A bulk donor with Weyl spin–orbit coupling, in a Zeeman field

In effective atomic units, H = ½p² + 0.4σ·p − ½σ_z − 1/r, with Pauli matrices σ. Enclose E, the second level with J_z = L_z + σ_z/2 = 1/2, in the 3D continuum.

Bounds are rounded outwards (lower ones down, upper ones up). Gaps and percentages come from the printed numbers.

Without the attraction, H₀ has the lowest band ½p² − √((0.4p_x)² + (0.4p_y)² + (0.4p_z − 0.5)²). At its minimum the spin lies along the field, and the energy is E₀ = −0.4²/2 − 0.5 = −0.58.

Giving 0.275p² to the attraction puts its second level in this sector, n = 2, at −0.125/0.55. Then the band of H₀ − 0.275p² starts at −0.4²/0.9 − 0.5 = −61/90. Together, E ≥ −0.9051.

To prove E ≥ ε, show that H − ε has at most one negative eigenvalue. For a share t of the kinetic energy, write H − ε = [t(p² + λ²)/2 − 1/r] + W. The bracket is diagonal in the Sturmians, which are Coulomb functions with the common exponent λ and ⟨1/r⟩ = 1, here times i^ℓ. Its entries are tλn − 1, with n = radial nodes + ℓ + 1, so only the first few are negative. If W ≥ 0, then W ≥ WP(PWP)⁻¹PW for any projector P (Aronszajn), and with P on a few Sturmians that leaves a finite matrix.

Now P takes all Sturmians with n ≤ N. The upper bound is Rayleigh–Ritz's in the same shells, with its own λ, and both are checked in interval arithmetic.
N | functions | λ | t | lower | upper | gap/binding | seconds, given λ
2 | 4 | 0.8 | 0.51 | −0.83 | −0.625 | 1.4 | 0.009
3 | 9 | 0.8 | 0.4 | −0.764 | −0.695 | 0.48 | 0.01
5 | 25 | 0.8 | 0.33 | −0.7263 | −0.7226 | 0.026 | 0.01
7 | 49 | 0.8 | 0.328 | −0.724309 | −0.724191 | 8.2e-4 | 0.02
10 | 100 | 0.8 | 0.328 | −0.72425143 | −0.72425097 | 3.2e-6 | 0.03
14 | 196 | 0.8 | 0.32 | −0.72425122286 | −0.72425122260 | 1.8e-9 | 0.05
The binding energy obeys 0.14425122260 ≤ E₀ − E ≤ 0.14425122286, and relative gaps use its lower end. The earlier lower bound falls short of the best upper one by 125% (shared kinetic energy).

Keeping only the lowest angular momenta, at N = 7 and the same λ, with t searched afresh:
max ℓ | its weight in ψ at N = 14 (uncertified) | lower | upper
0 | 0.1283 | −0.92 | −0.624
1 | 0.4263 | −0.778 | −0.704
2 | 0.3208 | −0.752 | −0.7177
3 | 0.1007 | −0.7321 | −0.7213
4 | 0.0203 | −0.7254 | −0.72358

The best Ritz function's moments (uncertified) are ⟨1/r⟩ ≈ 0.282, ⟨r⟩ ≈ 5.13, ⟨σ·p⟩ ≈ −0.494 and ⟨σ_z⟩ ≈ 0.969.

Other levels, bounded the same way:
sector | level | lower | upper | level − E ≥ | ≤
J_z = −1/2 | 1 | −0.75069 | −0.75068 | −0.02644 | −0.02642
J_z = 3/2 | 1 | −0.73117 | −0.73116 | −0.00692 | −0.00690
J_z = −3/2 | 1 | −0.65128 | −0.65127 | 0.07297 | 0.07299
J_z = 1/2 | 1 | −1.13315 | −1.13314 | −0.40890 | −0.40888

Varying the Zeeman field:
Zeeman field | E₀ | binding at least | at most
0 | −0.08 | 0.23822 | 0.23823
0.25 | −0.33 | 0.15764 | 0.15765
0.5 | −0.58 | 0.14425 | 0.14426
1 | −1.08 | 0.13583 | 0.13584
2 | −2.08 | 0.13087 | 0.13088